7 repelling beads joined by 9 springs

Classical beads a to g move in three dimensions. Each of the springs ab, bc, be, bf, bg, cd, de, df, ef has the energy r²/2, and each of the 21 pairs of beads adds 1/r², r being their distance. Springs can cross. Enclose the lowest energy E₀.

Bounds are rounded outwards (lower ones down, upper ones up), the best c down, and energies in other dimensions up. Unless stated otherwise, gaps come from the printed bounds.

For any w > 0, 1/r² ≥ m(w) − wr²/2 with m = √(2w), and equality at w = 2/r⁴. Giving each pair a weight w leaves Σ m(w) plus a quadratic form in the positions, with the matrix Ω = L − L(w), where L is the springs' graph Laplacian and L(w) that of the weights. So Ω ⪰ 0 proves E₀ ≥ Σ m(w).

Equal weights. The degrees are 1, 5, 2, 3, 3, 3, 1, and det(λ − L) = λ(λ − 1)(λ − 2)(λ − 4)(λ³ − 11λ² + 33λ − 21). Its lowest nonzero root, 0.8674, must cover the eigenvalue 7w of L(w), so w = 0.1239 (rounded down) and E₀ ≥ 10.45.

Paths. There are 9, 10, 2 pairs at graph distances D = 1, 2, 3. Try w = c/D⁴. By Cauchy–Schwarz a pair's r² is at most D times the sum of r² along a shortest path, so it loads each spring there by c/D³, shared equally among such paths. The loads, divided by c, are
ab bg: 1 + 4/8 + 1/27 = 1.537
bc: 1 + (10/3)/8 + (2/3)/27 = 1.4414
be bf: 1 + (17/6)/8 + (2/3)/27 = 1.3789
cd: 1 + (4/3)/8 + (2/3)/27 = 1.1914
de df: 1 + (5/6)/8 + (2/3)/27 = 1.1289
ef: 1
Loads up to 1 keep Ω ⪰ 0, so c ≈ 0.6506. The unrounded c gives m ≈ 1.1407, 0.2852, 0.1267 and E₀ ≥ 13.37. Testing Ω directly allows c = 0.744, for 14.29.

Free weights. E is convex in the Gram matrix of the beads, so its minimum in 6 dimensions is easy to find, and its unrounded distances give the best w, here rounded down.
pairs | D | r | w | m | r in 3D
ab bg | 1 | 1.387 | 0.54 | 1.0392 | 1.39
bc | 1 | 1.399 | 0.521 | 1.0208 | 1.40
be bf | 1 | 1.345 | 0.611 | 1.1054 | 1.35
cd | 1 | 1.283 | 0.737 | 1.2141 | 1.28
de df | 1 | 1.247 | 0.826 | 1.2853 | 1.25
ef | 1 | 1.153 | 1.13 | 1.5033 | 1.14
ac cg | 2 | 2.354 | 0.0651 | 0.3608 | 2.36
ae af eg fg | 2 | 2.391 | 0.0612 | 0.3499 | 2.18–2.64
ag | 2 | 2.012 | 0.122 | 0.4940 | 1.96
bd | 2 | 1.791 | 0.194 | 0.6229 | 1.80
ce cf | 2 | 1.827 | 0.179 | 0.5983 | 1.83
ad dg | 3 | 2.920 | 0.0275 | 0.2345 | 2.95
Ω has the diagonal 0.123, 1.983, 0.254, 0.362, 0.132, 0.132, 0.123, and exact elimination finds only the positive pivots 0.123, 0.263, 0.008, 0.004, 0.001, 0.0007. So E₀ ≥ 15.501. Weights of 14 digits (<0.01 s) give 15.509, and with the best of 150 descents in 3D,
15.509 ≤ E₀ ≤ 15.538.

Relative to the upper bound, the gap is 33% with equal weights, 14% with paths, 8.0% with the best c and 0.19% with free weights. The relaxed optimum spans 4 dimensions (numerically), with Σx² = 6.77, 2.03, 2.02, 0.665 along its principal axes. The trial has Σx² = 6.99, 2.57, 2.03. Of the gap, from unrounded values, 1.1% is the quadratic form Ω, and the tangents lose 98.9%, led by the rows of ae (94.5%) and ag (2.5%). The best energies found in 1D (25.142) and in 2D (16.335) obey the same bound.